The Hartree–Fock weight in germylene, from energy moments

Germylene, GeH₂, lies in the yz plane, with z pointing from Ge along the bisector of its two equal bonds. It has Ge–H = 1.60 Å and ∠HGeH = 91°. Ĥ is the Coulomb Hamiltonian of 6 electrons (28 more are frozen) in 6 orbitals: 8a₁² 4b₂² 9a₁² of Hartree–Fock (RHF) in cc-pVDZ, and the 3 virtual combinations closest to the STO-3G space. Its rounded integrals define a finite-basis problem, not the continuum one. Energies are in mEh, with totals counted from E(RHF) = −2076.444 Eh. The Fock levels are 8a₁ −673 (67% on Ge), 4b₂ −435 (62% on H), 9a₁ −337 (79% on Ge), 4b₁ 94 (100% on Ge), 5b₂ 347 (62% on Ge) and 10a₁ 446 (54% on Ge). Percentages are uncertified weights of orbitals on sets of like atoms and, below, of vectors in excitations i → a of the RHF determinant (only the largest are listed).

ψ is the lowest of 56 ¹A₁ states (in C₂v), with energy E₀. Bound w = |⟨Φ|ψ⟩|², for the RHF determinant Φ, from its Lanczos coefficients a_k (diagonal) and b_k, which encode its energy moments, and a sharp floor under the second level. Bounds are rounded outwards. Widths are taken from the printed bounds; other table entries, intermediate steps and diagnostics use unrounded values.

As exceptions, (V/D)², the share of the variance and the share of the slack come from the printed numbers.

The second ¹A₁ level (90% 9a₁² → 4b₁²), rounded down, is β = 296. A verified Cholesky factorization of Ĥ − β plus a rank-one term proves that only ψ lies below it (this step needs the whole matrix, and is not timed below). So w is Φ's whole weight below 296. These are the heaviest excitations in ψ, each with the norm V and mean energy D of its part of ĤΦ, and the first-order weight (V/D)² (all uncertified):
excitation | coupling V | energy D | (V/D)² | weight in ψ
4b₂ 9a₁ → 5b₂ 10a₁ | 81 | 1049 | 0.0060 | 0.0075
9a₁² → 4b₁² | 38 | 348 | 0.012 | 0.0075
8a₁ 9a₁ → 4b₁² | 48 | 699 | 0.0047 | 0.0059
4b₂² → 5b₂² | 72 | 1034 | 0.0048 | 0.0050
8a₁² → 4b₁² | 62 | 1017 | 0.0037 | 0.0036

Their V² make up 48% of the variance, b₁² = 201.30². With a₁ = 0, Cantelli's inequality gives w ≥ 296²/(296² + 201.30²) ≈ 0.683. Next, a₂ = 1083.34, so the Ritz values are 541.67 ∓ √(541.67² + 201.30²) = −36.20 and 1119.54. As E₀ is below the first, averaging (Ĥ − 1119.54)² in Φ gives w ≤ (201.30² + 1119.54²)/1155.74² ≈ 0.969 (Gauss). For the other side, the pivots of the Lanczos matrix minus β start from d₁ = −296, with d₂ = 1083.34 − 296 + 201.30²/296 = 924.2. Closing the chain with a* = β + b₂²/d₂ = 296 + 381.57²/924.2 = 453.5 makes β an eigenvalue, with the levels −48.2, 296 and 1289 (Gauss–Radau) and the lowest eigenvector (1, −0.2393, 0.1820). No spectrum with these moments has less weight below β (Chebyshev–Markov–Stieltjes), so w ≥ 1/(1 + 0.2393² + 0.1820²) ≈ 0.917.

Repeating this for 8 steps (0.6 ms to find a_k and b_k), the lowest levels also enclose E₀ (Lehmann, Ritz). The last column uses the uncertified w = 0.95541:
k | a_k | b_k | d_k | a* | E₀ ≥ | E₀ ≤ | w ≥ | w ≤ | width/(1 − w)
1 | 0 | 201 | −296 | 159 | −136.9 | 0 | 0.683 | 1 | 7.1
2 | 1083 | 382 | 924 | 454 | −48.2 | −36.1 | 0.917 | 0.969 | 1.2
3 | 1504 | 668 | 1051 | 721 | −41.7 | −39.4 | 0.948 | 0.961 | 0.29
4 | 1593 | 715 | 873 | 881 | −40.71 | −40.16 | 0.9538 | 0.9579 | 0.092
5 | 1515 | 641 | 634 | 945 | −40.56 | −40.41 | 0.9550 | 0.9564 | 0.031
6 | 1554 | 757 | 609 | 1238 | −40.523 | −40.482 | 0.95532 | 0.95577 | 0.010
7 | 1760 | 652 | 522 | 1111 | −40.5159 | −40.5065 | 0.95539 | 0.95552 | 0.0029
8 | 1545 | 536 | 434 | 958 | −40.5145 | −40.5126 | 0.955408 | 0.955437 | 0.00065

At k = 3, 57% of the slack is in the lower bound, whose spectrum puts 0.021 at 296. The true second level has 0.0047, and the heaviest excited levels have 0.0089 at 672 (56% 8a₁ 9a₁ → 4b₁²), 0.0076 at 901 (35% 9a₁² → 5b₂²) and 0.0052 at 1003 (36% 4b₂ 9a₁ → 5b₂ 10a₁), uncertified. Lowering β to 128 or 27 would leave w ≥ 0.921 or 0.783. Knowing E₀ = −40.51 would give Eckart's w ≥ 296/336.51 ≈ 0.879, and Gordon's w ≤ 1/(1 + (40.51/201.30)²) ≈ 0.962, and then [0.9493, 0.9572] at k = 2, [0.9543, 0.9560] at k = 3 and [0.95521, 0.95557] at k = 4.

Varying Ge–H, with new orbitals each time:
Ge–H | b₁ | a₂ | b₂ | β | w ≥ (Cantelli) | w at k = 2 | w later | heaviest excitation
1.40 Å | 197 | 1282 | 443 | 293 | 0.688 | [0.928, 0.978] | [0.9637, 0.9658] at k = 5 | 1.0% 9a₁² → 4b₁²
1.60 Å | 201 | 1083 | 382 | 296 | 0.683 | [0.917, 0.969] | [0.9538, 0.9579] at k = 4 | 0.75% 4b₂ 9a₁ → 5b₂ 10a₁
1.90 Å | 207 | 866 | 346 | 275 | 0.637 | [0.881, 0.951] | [0.9323, 0.9355] at k = 4 | 1.8% 4b₂ 9a₁ → 5b₂ 10a₁
2.20 Å | 213 | 723 | 345 | 195 | 0.456 | [0.795, 0.931] | [0.8992, 0.9012] at k = 5 | 3.4% 4b₂ 9a₁ → 5b₂ 10a₁
2.60 Å | 220 | 604 | 362 | 92 | 0.149 | [0.570, 0.905] | [0.8349, 0.8369] at k = 6 | 6.4% 4b₂ 9a₁ → 5b₂ 10a₁

So w falls at each step from 1.40 Å to 2.60 Å.